The spinless Salpeter equation for a particle of mass 1 in a sum of two powers

In the continuum in three dimensions (ħ = c = 1), H = √(p² + 1) + V(r), with V = √r − 0.2/r. Bound the lowest level E for ℓ = 0, 1 and 3. Gaps are relative to the kinetic energy, without the rest mass.

Bounds are rounded outwards (lower ones down, upper ones up). Gaps and other percentages come from the printed numbers.

Two local substitutes for the root give lower bounds. One is Herbst's inequality, which in the sector ℓ is |p| ≥ C/r with C = 2Γ(ℓ/2 + 1)²/Γ(ℓ/2 + ½)². It's applied after √(p² + 1) ≥ s|p| + √(1 − s²) for any s in [0, 1]. The other uses that the square root is operator monotone: for any φ(r), 1 + p² ≥ M = 1 + φ′ + (2ℓ + 2)φ/r − φ², so H ≥ V + √M if M ≥ 0. From above, the root lies below each tangent (1 + p² + μ²)/(2μ), which gives a Schrödinger operator, and Ritz's method can take it exactly in momentum space. All bounds are proved in interval arithmetic. Brackets show the gap to the best bound on the other side.

For ℓ = 0, where the kinetic energy is about 0.489 (uncertified):
- With C = 2/π and s = 0.71, V + 0.71C/r ≥ 1.1937, with its minimum at r ≈ 0.63, and the mass adds about 0.7042, so E ≥ 1.897 (84%).
- φ = 0.5/r gives M = 0.25/r² + 1 and E ≥ 1.720 (121%), tightest at r ≈ 0.47.
- φ = 0.104/r + r/√(0.25 + r²) gives M = 0.093184/r² + 1 + 2.792/√(0.25 + r²) − r²/(0.25 + r²) − r²/(0.25 + r²)^(3/2) and E ≥ 2.234 (15%), tightest at r ≈ 1.2.
- φ = 0.13/r + 0.76r/√(0.25 + r²) + 0.21r e^(−0.2r) gives M = 0.1131/r² + 1 + 0.5754e^(−0.2r) − 0.042r e^(−0.2r) + 2.0824/√(0.25 + r²) − 0.0441r²e^(−0.4r) − 0.3192r²e^(−0.2r)/√(0.25 + r²) − 0.5776r²/(0.25 + r²) − 0.76r²/(0.25 + r²)^(3/2) and E ≥ 2.263 (9.5%), tightest at r ≈ 0.18 and 1.1.
- The best φ solves a Klein–Gordon problem: a validated node count shows 1 + p² ≥ max(2.29 − V, 0)², so E ≥ 2.290 (4.0%).
- The nonrelativistic tangent μ = 1 adds 1 to the level of p²/2 + V, at most 1.4337, so E ≤ 2.434 (29%).
- The tangent μ = 1.45 adds about 1.0698 to the level of p²/2.9 + V, at most 1.2906, so E ≤ 2.361 (15%).
- The radial function e^(−1.2r) has ⟨V⟩ ≈ 0.8326 and ⟨p²⟩ = 1.44, so Jensen's inequality would put its kinetic term below 1.5621. Its momentum density, ∝ p²/(p² + 1.44)⁴, gives about 1.4793, so E ≤ 2.312 (4.5%).
- Polynomials of 4, 6 and 8 terms times e^(−2.5r) give E ≤ 2.31092, 2.30957 and 2.30950 (1.1 s).
So 2.290 ≤ E ≤ 2.30950, a gap of 4.0%. The last Ritz step gained 0.36% of that.

For ℓ = 1, where the kinetic energy is about 0.509 (uncertified):
- With C = π/2 and s = 0.72, V + 0.72C/r ≥ 1.8453, with its minimum at r ≈ 1.5, and the mass adds about 0.6940, so E ≥ 2.539 (50%).
- φ = 1.5/r gives M = 2.25/r² + 1 and E ≥ 2.505 (57%), tightest at r ≈ 1.5.
- φ = 0.4/r + 0.658r e^(−0.2r) gives M = 1.04/r² + 1 + 2.7636e^(−0.2r) − 0.1316r e^(−0.2r) − 0.432964r²e^(−0.4r) and E ≥ 2.768 (4.9%), tightest at r ≈ 1.2 and 4.1.
- φ = 0.06/r + 0.313r e^(−0.2r) + 0.7702r/(0.5 + r) gives M = 0.1764/r² + 1 + 1.52744e^(−0.2r) − 0.0626r e^(−0.2r) + 3.758576/(0.5 + r) − 0.097969r²e^(−0.4r) − 0.4821452r²e^(−0.2r)/(0.5 + r) − 0.7702r/(0.5 + r)² − 0.59320804r²/(0.5 + r)² and E ≥ 2.7865 (1.2%), tightest at r ≈ 0.82 and 2.5.
- The best φ gives E ≥ 2.7873 (1.1%).
- The nonrelativistic tangent μ = 1 adds 1 to the level of p²/2 + V, at most 1.91314, so E ≤ 2.9132 (25%).
- The tangent μ = 1.5 adds about 1.08333 to the level of p²/3 + V, at most 1.74068, so E ≤ 2.8241 (7.2%).
- The radial function r e^(−1.2r) has ⟨V⟩ ≈ 1.28780 and ⟨p²⟩ = 1.44, so Jensen's inequality would put its kinetic term below 1.56205. Its momentum density, ∝ p⁴/(p² + 1.44)⁶, gives about 1.51040, so E ≤ 2.7982 (2.1%).
- Polynomials of 4, 6 and 8 terms times r e^(−2r) give E ≤ 2.792865, 2.792836 and 2.792836 (1.1 s).
So 2.7873 ≤ E ≤ 2.792836, a gap of 1.1%. The last Ritz step gained under 0.1% of that.

For ℓ = 3, where the kinetic energy is about 0.613 (uncertified):
- With C = 9π/8 and s = 0.78, V + 0.78C/r ≥ 2.5842, with its minimum at r ≈ 3.0, and the mass adds about 0.62578, so E ≥ 3.209 (26%).
- φ = 4/r gives M = 12/r² + 1 and E ≥ 3.191 (29%), tightest at r ≈ 2.9.
- φ = 0.2/r + 0.663r e^(−0.2r) gives M = 1.36/r² + 1 + 5.7018e^(−0.2r) − 0.1326r e^(−0.2r) − 0.439569r²e^(−0.4r) and E ≥ 3.357 (2.1%), tightest at r ≈ 1.4 and 3.5.
- φ = 0.4/r + 0.48r e^(−0.2r) + 0.889r/√(100 + r²) gives M = 2.64/r² + 1 + 3.936e^(−0.2r) − 0.096r e^(−0.2r) + 7.2898/√(100 + r²) − 0.2304r²e^(−0.4r) − 0.85344r²e^(−0.2r)/√(100 + r²) − 0.790321r²/(100 + r²) − 0.889r²/(100 + r²)^(3/2) and E ≥ 3.3653 (0.76%), tightest at r ≈ 2.3 and 4.2.
- The best φ gives E ≥ 3.3675 (0.40%).
- The nonrelativistic tangent μ = 1 adds 1 to the level of p²/2 + V, at most 2.52140, so E ≤ 3.5214 (25%).
- The tangent μ = 1.61 adds about 1.11556 to the level of p²/3.22 + V, at most 2.27691, so E ≤ 3.3925 (4.1%).
- The radial function r³ e^(−1.3r) has ⟨V⟩ ≈ 1.769872 and ⟨p²⟩ = 1.69, so Jensen's inequality would put its kinetic term below 1.64013. Its momentum density, ∝ p⁸/(p² + 1.69)¹⁰, gives about 1.605331, so E ≤ 3.3753 (1.3%).
- Polynomials of 4, 6 and 8 terms times r³ e^(−2r) give E ≤ 3.369958, 3.369947 and 3.369947 (1.3 s).
So 3.3675 ≤ E ≤ 3.369947, a gap of 0.40%. The last Ritz step gained under 0.1% of that.

The step from ℓ = 0 to ℓ = 1 is therefore between 0.477 and 0.503.